Nine impenetrable particles of unequal masses

Point particles of masses 2, 1, 2, 4, 1, 1, 1, 2 and 2 keep that order in a hard box of length 1. H = −Σ(1/mᵢ)∂ᵢ², and ψ vanishes at every contact, so this is a billiard in a 9-simplex. Bound its ground energy E, in units of π².

Bounds are rounded outwards (lower ones down, upper ones up). Percentages come from the printed bounds.

Equal masses m are free fermions with E = 285/m, and adding mass lowers E, so 285/4 ≤ E ≤ 285.

Let s₀, …, s₉ be the gaps. Their product φ is positive, and its local energy Hφ/φ, whose minimum is a lower bound (Barta), is 1/(s₀s₁) + 2/(s₁s₂) + 1/(s₂s₃) + 1/(2s₃s₄) + 2/(s₄s₅) + 2/(s₅s₆) + 2/(s₆s₇) + 1/(s₇s₈) + 1/(s₈s₉). Apply AM–GM with the weights (7, 7, 6, 3, 8, 6, 8, 4, 7)/56. The resulting monomial is least at s = (7, 14, 13, 9, 11, 14, 14, 12, 11, 7)/112, so π²E ≥ 8×56³/(6⁶·7²¹·8²⁰·9⁹·11²²·12²¹·13¹³·14⁵⁶)^(1/56), or E ≥ 114.4.

Dropping the kinetic energy of every (k + 1)-th particle turns it into a wall that may stand anywhere. A block between walls costs e/length², and by Hölder the blocks together cost at least (Σ∛e)³. Unequal blocks are triangles and tetrahedra, certified by finite elements. Their e and all cube roots are rounded down.

k | frozen particles | blocks' masses and e | cost
1 | 1, 3, 5, 7, 9 | (1) 1; (4) 1/4; (1) 1; (2) 1/2 | (1 + 0.629 + 1 + 0.793)³ ≥ 40.07
1 | 2, 4, 6, 8 | (2) 1/2; (2) 1/2; (1) 1; (1) 1; (2) 1/2 | (0.793 + 0.793 + 1 + 1 + 0.793)³ ≥ 83.97
2 | 1, 4, 7 | (1, 2) 3.643; (1, 1) 5; (2, 2) 5/2 | (1.538 + 1.709 + 1.357)³ ≥ 97.59
2 | 2, 5, 8 | (2) 1/2; (2, 4) 1.821; (1, 1) 5; (2) 1/2 | (0.793 + 1.221 + 1.709 + 0.793)³ ≥ 92.10
2 | 3, 6, 9 | (2, 1) 3.643; (4, 1) 2.812; (1, 2) 3.643 | (1.538 + 1.411 + 1.538)³ ≥ 90.33
3 | 1, 5, 9 | (1, 2, 4) 7.518; (1, 1, 2) 11.25 | (1.958 + 2.240)³ ≥ 73.98
3 | 2, 6 | (2) 1/2; (2, 4, 1) 7.895; (1, 2, 2) 9.163 | (0.793 + 1.991 + 2.092)³ ≥ 115.9
3 | 3, 7 | (2, 1) 3.643; (4, 1, 1) 9.474; (2, 2) 5/2 | (1.538 + 2.115 + 1.357)³ ≥ 125.7
3 | 4, 8 | (2, 1, 2) 8.892; (1, 1, 1) 14; (2) 1/2 | (2.071 + 2.410 + 0.793)³ ≥ 146.6

Each particle moves in k of its k + 1 rows, so E ≥ 40.07 + 83.97 ≥ 124.0, E ≥ (97.59 + 92.10 + 90.33)/2 ≥ 140.0 and E ≥ (73.98 + 115.9 + 125.7 + 146.6)/3 ≥ 154.0. From above, try Πsᵃ, with a power a for each gap.

gap | adjacent Σ1/m | a | Σ(1/m)/(2a − 1) | mean s
s₀ | 1/2 | 1 | 1/2 | 3/38 = 0.079
s₁ | 1/2 + 1 = 3/2 | 3/2 | 3/4 | 4/38 = 0.105
s₂ | 1 + 1/2 = 3/2 | 3/2 | 3/4 | 4/38 = 0.105
s₃ | 1/2 + 1/4 = 3/4 | 5/4 | 1/2 | 3.5/38 = 0.092
s₄ | 1/4 + 1 = 5/4 | 3/2 | 5/8 | 4/38 = 0.105
s₅ | 1 + 1 = 2 | 7/4 | 4/5 | 4.5/38 = 0.118
s₆ | 1 + 1 = 2 | 7/4 | 4/5 | 4.5/38 = 0.118
s₇ | 1 + 1/2 = 3/2 | 3/2 | 3/4 | 4/38 = 0.105
s₈ | 1/2 + 1/2 = 1 | 5/4 | 2/3 | 3.5/38 = 0.092
s₉ | 1/2 | 1 | 1/2 | 3/38 = 0.079

With Σ(2a + 1) = 38 and the fourth column's sum, Dirichlet's integral gives π²E ≤ 37×36×(797/120)/4. A polynomial factor improves on it:

degree | terms | E ≤ | excess over 154.0 | time
0 | 1 | 224.1 | 46% | 7 ms
1 | 10 | 223.4 | 45% | 7 ms
2 | 55 | 205.1 | 33% | 10 ms
3 | 220 | 200.9 | 30% | 0.1 s

So 154.0 ≤ E ≤ 200.9, where the lower bound is that of k = 3. The last trial state has the mean gaps (0.076, 0.107, 0.107, 0.087, 0.103, 0.120, 0.121, 0.109, 0.094, 0.076).